A Delsarte–Yudin test of an extended cyclic code of length 5 and dimension 4 over GF(3) as a ground state of 1/r⁴ on S⁹

N = 81 classical particles lie on the unit sphere in ℝ¹⁰, and r is the chord between two. The energy E sums 1/r⁴ over all 3240 pairs, and E₀ is its minimum. The candidate is the sequences of length 4 over GF(3) that obey the linear recurrence with characteristic polynomial z⁴ + 2, each followed by its sum, with each symbol replaced by a vertex of an equilateral triangle centred at 0 and the whole vector normalized.

Bounds are rounded outwards (lower ones down, upper ones up). Unlike other decimals, differences from a bound (also as percentages) use its printed value, and shares of the slack are rounded so that they add up.

Words that differ in w places have the inner product 1 − (3/10)w. The code is linear, and listing it gives each word's partners as 20 at w = 2, 20 at w = 3, 30 at w = 4, 10 at w = 5.

With t = x·y = 1 − r²/2, a pair has f(t) = 1/(2 − 2t)². The zonal polynomials of S⁹ are P₁ = t, P₂ = (10t² − 1)/9, P₃ = (4t³ − t)/3, P₄ = (56t⁴ − 24t² + 1)/33, P₅ = (224t⁵ − 140t³ + 15t)/99, … Decimals are calculated from unrounded values, and then rounded.
t | partners n | f | P₂ | P₃ | P₄ | P₅
−1/2 | 10 | 1/9 | 1/6 | 0 | −1/22 | 1/33
−1/5 | 30 | 25/144 | −1/15 | 7/125 | 27/6875 | −2033/103125
1/10 | 20 | 25/81 | −1/10 | −4/125 | 29/1250 | 43/3125
2/5 | 20 | 25/36 | 1/15 | −6/125 | −293/6875 | −694/103125
So E/N = ½ Σ n f = 17095/1296. The candidate's structure factors S_k = 1 + Σ n P_k are S₁ = 0, S₂ = 0, S₃ = 27/25, S₄ = 378/1375, S₅ = 5859/6875, so it's a 2-design. Any configuration's S_k are sums of squares, and for h = Σ c_k P_k,
2E/N = 81c₀ − h(1) + Σ n (f − h) + Σ_(k≥1) c_k S_k.
A bound needs h ≤ f and c₁, c₂, … ≥ 0.

Interpolating f at its own −1/2, −1/2, −1/5, −1/5, 1/10, 1/10, 2/5, 2/5 gives Newton coefficients 1/9, 4/27, 65/324, 25/108, 4625/13122, 29375/59049, 193750/177147, 2.26389, and h = 0.379103 + 0.982411 P₁ + 1.63317 P₂ + 2.13608 P₃ + 2.0832 P₄ + 1.79048 P₅ + 0.927214 P₆ + 0.505838 P₇. It proves E₀/N ≥ 10.134, and misses the candidate by (c₃S₃ + c₄S₄ + c₅S₅ + c₆S₆ + c₇S₇)/2 ≈ 3.06.

In an ideal 4-design, the 80 partners would have Σt = −1, Σt² = 71/10, Σt³ = −1, Σt⁴ = 41/40. Radau quadrature puts them at −1 and the roots of 732t² + 58t − 61, that is at −1, −0.331, 0.2518, with weights 0.42, 35.37, 44.21. Let h touch f nearby. The divided differences of f at −1, −1/3, −1/3, 1/4, 1/4 are
order 0: 1/16, 9/64, 9/64, 4/9, 4/9
order 1: 15/128, 27/128, 25/48, 32/27
order 2: 9/64, 17/32, 41/36
order 3: 5/16, 25/24
order 4: 7/12
Newton's products expand as
t + 1 = 1 + P₁
(t + 1)(t + 1/3) = 13/30 + (4/3) P₁ + (9/10) P₂
(t + 1)(t + 1/3)² = 5/18 + (37/36) P₁ + (3/2) P₂ + (3/4) P₃
(t + 1)(t + 1/3)²(t − 1/4) = 1/30 + (13/48) P₁ + (199/280) P₂ + (17/16) P₃ + (33/56) P₄
So h = 111/320 + (301/384) P₁ + (1939/1920) P₂ + (41/48) P₃ + (11/32) P₄. The slack f − h = (1/24)(t + 1)(t + 1/3)²(t − 1/4)²(17 − 14t)/(1 − t)² is nonnegative on [−1, 1). Hence E₀/N ≥ (81c₀ − h(1))/2 = (81 × 111/320 − 641/192)/2, and
12.379 ≤ E₀/N ≤ 13.191.

These bounds differ by 0.812, which is 29% of the 2.81 saved over random positions. Of the slack, 2.1% comes from t = −1/2, 3.1% from t = −1/5, 4.6% from t = 1/10, 27.6% from t = 2/5, 56.8% from S₃ and 5.8% from S₄. The candidate is not a ground state: numerical descent reaches a verified E/N ≤ 12.474, which is below the candidate's E/N by 0.717, or 88% of the gap. So 12.379 ≤ E₀/N ≤ 12.474.

Lower degrees give 9.7 (degree 1, contacts at −0.013), 10.9 (degree 2, contacts at −1, 0.077) and 12.30 (degree 3, contacts at −0.366, 0.238).